Casimir bounds for Fe₁₄ as a ring of 7 with a dangling site on each vertex

All 14 sites are Fe³⁺ (s = 5/2). H = Σ J Sᵢ·Sⱼ over 14 bonds (model values, cm⁻¹):
J = 60 on 1–2, 1–7, 2–3, 3–4, 4–5, 5–6, 6–7
J = 10 on 1–8, 2–9, 3–10, 4–11, 5–12, 6–13, 7–14
Bound E₀, the lowest of its 7.8×10¹⁰ energies, by splitting H into solvable pieces.

Bounds, including those in the coupled state's steps, are rounded outwards (lower ones down, upper ones up). Gaps, the slack and its shares come from the printed numbers.

If H is a sum of pieces, E₀ is at least the sum of their lowest eigenvalues. S(A) sums the spins on the sites A, so S(A)² = Σ s(s+1) + 2Σ Sᵢ·Sⱼ. Two such spins of sizes a and b, coupled to c (written a ⊗ b → c), have S(A)·S(B) = [c(c+1) − a(a+1) − b(b+1)]/2. Images are under the 14 symmetries generated by (2 7)(3 6)(4 5)(9 14)(10 13)(11 12) and (1 2 3 4 5 6 7)(8 9 10 11 12 13 14).

Minimizing each bond, E₀ ≥ −7×60×(5/2)×(5/2 + 1) − 7×10×(5/2)×(5/2 + 1) = −4287.5. That would need S₁·S(2,7,8) = −3×8.75 = −26.25, below its minimum −21.25.

A star is a site with some of its neighbours. A linear program shares the couplings among stars:
  10 S₁·S(2,7,8) ≥ −10×(5/2)×(15/2 + 1) = −212.5 [7 images]
  20 S₁·S(2,7) ≥ −20×(5/2)×(5 + 1) = −300; likewise S₂·S(1,3), S₃·S(2,4), S₄·S(3,5), S₅·S(4,6), S₆·S(5,7) and S₇·S(1,6)
Pairs in several pieces get their full J: 2×20 + 2×10 = 60 on 1–2 (and pairs equivalent by symmetry). So E₀ ≥ −7×212.5 − 7×300 = −3587.5.

S(A)², S(B)² and S(A)·S(B) commute, so mixed pieces are solvable too, bonded or not:
  −4.2 S(1,2)·S(3,4,6,7) + 2.4 S(1,2)² + 1.4 S(3,4,6,7)² is least at 0 ⊗ 0 → 0: −4.2×0 + 2.4×0 + 1.4×0 = 0 [7 images]
  14.6 S₁·S(2,7,8) + 2.3 S(2,7,8)² is least at 5/2 ⊗ 15/2 → 5: 14.6×(−21.25) + 2.3×63.75 = −163.625 [7 images]
  −4.6 S₈·S(1,2,7) + 2.3 S(1,2,7)² is least at 5/2 ⊗ 5/2 → 5: −4.6×6.25 + 2.3×8.75 = −8.625 [7 images]
  9.8 S₁·S(2,7) + 2.4 S(2,7)² is least at 5/2 ⊗ 5 → 5/2: 9.8×(−15) + 2.4×30 = −75 [7 images]
Pairs in several pieces get their full J: 2×14.6 + 2×9.8 + 4.8 + 2×4.6 + 2×2.8 − 2×4.2 = 60 on 1–2; 4.8 + 2×4.6 + 2.8 − 4×4.2 = 0 on 1–3; 3×2.8 − 2×4.2 = 0 on 1–4; 14.6 − 4.6 = 10 on 1–8; 4.6 − 4.6 = 0 on 1–9 (and pairs equivalent by symmetry). Subtract the squares' s(s+1) terms, 203×8.75 = 1776.25. So E₀ ≥ −7×163.625 − 7×8.625 − 7×75 − 1776.25 = −3507.

Any state's mean energy bounds E₀ from above. A collinear state with 2, 4, 6, 7, 8, 10, 12 down frustrates 6–7 and gives −6×375 − 7×62.5 + 375 = −2312.5. In a coupled state Sᵢ acts as gᵢS(A) (projection theorem), with g = 1 at first. Joining A to B adds the energy K times the product S(A)·S(B), where K = Σ J gᵢgⱼ over the bonds between them:
  Align S(2,8) to 5: g = 1/2.
  Align S(3,9) to 5: g = 1/2.
  Align S(5,13) to 5: g = 1/2.
  Align S(6,14) to 5: g = 1/2.
  Align S(10,12) to 5: g = 1/2.
  S(6,14) with S₇, 5 ⊗ 5/2 → 5/2: product (8.75 − 30 − 8.75)/2 = −15, K = 60×(1/2) + 10×(1/2) = 35, energy −525; g scales by (30 − 15)/8.75 = 12/7 and −5/7.
  S₁ with S(2,8), 5/2 ⊗ 5 → 5/2: product (8.75 − 8.75 − 30)/2 = −15, K = 60×(1/2) + 10×(1/2) = 35, energy −525; g scales by (8.75 − 15)/8.75 = −5/7 and 12/7.
  S(10,12) with S₁₁, 5 ⊗ 5/2 → 5/2: product (8.75 − 30 − 8.75)/2 = −15, K = 0, energy 0; g scales by (30 − 15)/8.75 = 12/7 and −5/7.
  S(1,2,8) with S(3,9), 5/2 ⊗ 5 → 5/2: product (8.75 − 8.75 − 30)/2 = −15, K = 60×(1/2)×(6/7) + 10×(1/2)×(6/7) = 30, energy −450; g scales by (8.75 − 15)/8.75 = −5/7 and 12/7.
  S₄ with S(10,11,12), 5/2 ⊗ 5/2 → 5: product (30 − 8.75 − 8.75)/2 = 6.25, K = 10×(−5/7) = −50/7, energy −625/14; g scales by 1/2 and 1/2.
  S(1,2,3,8,9) with S(4,10,11,12), 5/2 ⊗ 5 → 5/2: product (8.75 − 8.75 − 30)/2 = −15, K = 60×(1/2)×(6/7) + 10×(3/7)×(6/7) = 1440/49, energy −21600/49; g scales by (8.75 − 15)/8.75 = −5/7 and 12/7.
  S(1,2,3,4,8…12) with S(6,7,14), 5/2 ⊗ 5/2 → 5: product (30 − 8.75 − 8.75)/2 = 6.25, K = 60×(−5/7)×(−125/343) < 15.619, energy < 97.62; g scales by 1/2 and 1/2.
  S(1,2,3,4,6…12,14) with S(5,13), 5 ⊗ 5 → 0: product (0 − 30 − 30)/2 = −30, K = 2×60×(3/7)×(1/2) + 10×(3/7)×(1/2) + 10×(18/49)×(1/2) = 1455/49, energy −43650/49.
So E₀ ≤ −2×525 − 450 − 625/14 − 21600/49 + 97.62 − 43650/49 < −2778.6, with S = 0.

method | certified E₀ | relative gap to −3183.5
14 bonds | ≥ −4287.5 | 35%
+ 28 stars | ≥ −3587.5 | 13%
28 pieces as above | ≥ −3507.0 | 10%
best mixed pieces found on pairs, ≤ 6 connected sites, stars or bicliques (<0.1 s) | ≥ −3501.7 | 10%
SDP, ⟨O†O⟩ ≥ 0 for O linear in the spins (10 moments, <0.1 s) | ≥ −3923.6 | 23%
SDP, O quadratic (344 moments, 0.4 s) | ≥ −3221.8 | 1.2%
collinear | ≤ −2312.5 | 27%
coupled | ≤ −2778.6 | 13%
matrix-product state (80 multiplets kept, S = 0, 8 s) | ≤ −3183.5 | 0

Uncertified ⟨Sᵢ·Sⱼ⟩, averaged over images, in the matrix-product state (coupled state in brackets): −6.55 (−5.58) on 1–2, −6.19 (−6.19) on 1–8. The last split's slack, −3183.5 + 3507 = 323.5, divides among its pieces by how far their means in that state (from unrounded correlations) exceed their minima:
piece | mean | minimum | share with images
−4.2 S(1,2)·S(3,4,6,7) + 2.4 S(1,2)² + 1.4 S(3,4,6,7)² | 25.8 | 0 | 56%
14.6 S₁·S(2,7,8) + 2.3 S(2,7,8)² | −156.4 | −163.625 | 16%
−4.6 S₈·S(1,2,7) + 2.3 S(1,2,7)² | −2.0 | −8.625 | 14%
9.8 S₁·S(2,7) + 2.4 S(2,7)² | −68.5 | −75 | 14%